The bottom of a frustrated band on an infinite decorated chain of three sites per cell

The operator cᵢ† puts a particle on site i. H is the sum of h over all shifts of the site numbers by multiples of 3. Enclose the lowest one-particle energy E₀ for
  (a) h = (−2c₁†c₃ − c₂†c₃ − c₂†c₄ + c₃†c₆ + h.c.)
  (b) h = (2c₁†c₃ − 2c₂†c₃ + c₂†c₄ + c₃†c₆ + h.c.)
  (c) h = (−c₁†c₃ − c₂†c₃ + 2c₂†c₄ − c₃†c₆ + h.c.) + 2c₁†c₁ + 2c₂†c₂ + 2c₃†c₃
  (d) h = (−c₁†c₃ − c₂†c₃ − c₂†c₄ + c₃†c₆ + h.c.)

Bounds are rounded outwards (lower ones down, upper ones up). Percentages come from the rounded numbers as printed.

(a) For amplitudes that gain a phase z = exp(ik) per cell, H becomes
  [0, −z⁻¹, −2]
  [−z, 0, −1]
  [−2, −1, z + z⁻¹]
Making every hopping negative can only lower E₀, as replacing ψ by |ψ| shows. The least ratio Hψ/ψ of any positive ψ is then a lower bound (Barta). With all hoppings negative and z = 1, (6, 4, 9) goes to (−22, −15, −34), so E₀ ≥ −34/9 ≥ −3.78.

With the true signs, and x = cos k in [−1, 1], the leading minors of H + 3.3 are
  3.3
  9.89
  15.78x + 16.137 ≥ 0.357, least at x = −1
The last is never negative and the others are positive, so by Sylvester's criterion E₀ ≥ −3.3. But det(H + 3.2) = 14.48x + 13.568 is −0.912 at x = −1, so a level lies below −3.2.

Hence −3.3 ≤ E₀ ≤ −3.2, a gap of 3.1% of the upper bound's depth below the spectrum's mean (at 0). Numerically (uncertified) E₀ ≈ −3.2731, so the upper bound has 73% of the slack.

(b) Now H(z) is
  [0, z⁻¹, 2]
  [z, 0, −2]
  [2, −2, z + z⁻¹]
With all hoppings negative and z = 1, (3, 3, 5) goes to (−13, −13, −22), so E₀ ≥ −22/5 = −4.4.

With the true signs, the leading minors of H + 3.8 are
  3.8
  13.44
  18.88x + 20.672 ≥ 1.792, least at x = −1
So E₀ ≥ −3.8. But det(H + 3.7) = 17.38x + 17.353 is −0.027 at x = −1, so a level lies below −3.7.

Hence −3.8 ≤ E₀ ≤ −3.7, a gap of 2.7% of the upper bound's depth below the spectrum's mean (at 0). Numerically E₀ ≈ −3.7016, so the lower bound has 98% of the slack.

(c) Now H(z) is
  [2, 2z⁻¹, −1]
  [2z, 2, −1]
  [−1, −1, 2 − z − z⁻¹]
With all hoppings negative and z = 1, (5, 5, 7) goes to (−7, −7, −10), so E₀ ≥ −10/7 ≥ −1.43.

With the true signs, the leading minors of H + 0.5 are
  2.5
  2.25
  −0.5x + 0.625 ≥ 0.125, least at x = 1
So E₀ ≥ −0.5. But det(H + 0.4) = 0.48x − 0.576 is −1.056 at x = −1, so a level lies below −0.4.

Hence −0.5 ≤ E₀ ≤ −0.4, a gap of 4.2% of the upper bound's depth below the spectrum's mean (at 2). Numerically E₀ ≈ −0.4495, so the lower bound has 51% of the slack.

(d) Now H(z) is
  [0, −z⁻¹, −1]
  [−z, 0, −1]
  [−1, −1, z + z⁻¹]
With all hoppings negative and z = 1, (1, 1, 2) goes to (−3, −3, −6), so E₀ ≥ −3.

With the true signs, the leading minors of H + 2.6 are
  2.6
  5.76
  9.52x + 9.776 ≥ 0.256, least at x = −1
So E₀ ≥ −2.6. But det(H + 2.5) = 8.5x + 8.125 is −0.375 at x = −1, so a level lies below −2.5.

Hence −2.6 ≤ E₀ ≤ −2.5, a gap of 4.0% of the upper bound's depth below the spectrum's mean (at 0). Numerically E₀ ≈ −2.5616, so the upper bound has 62% of the slack.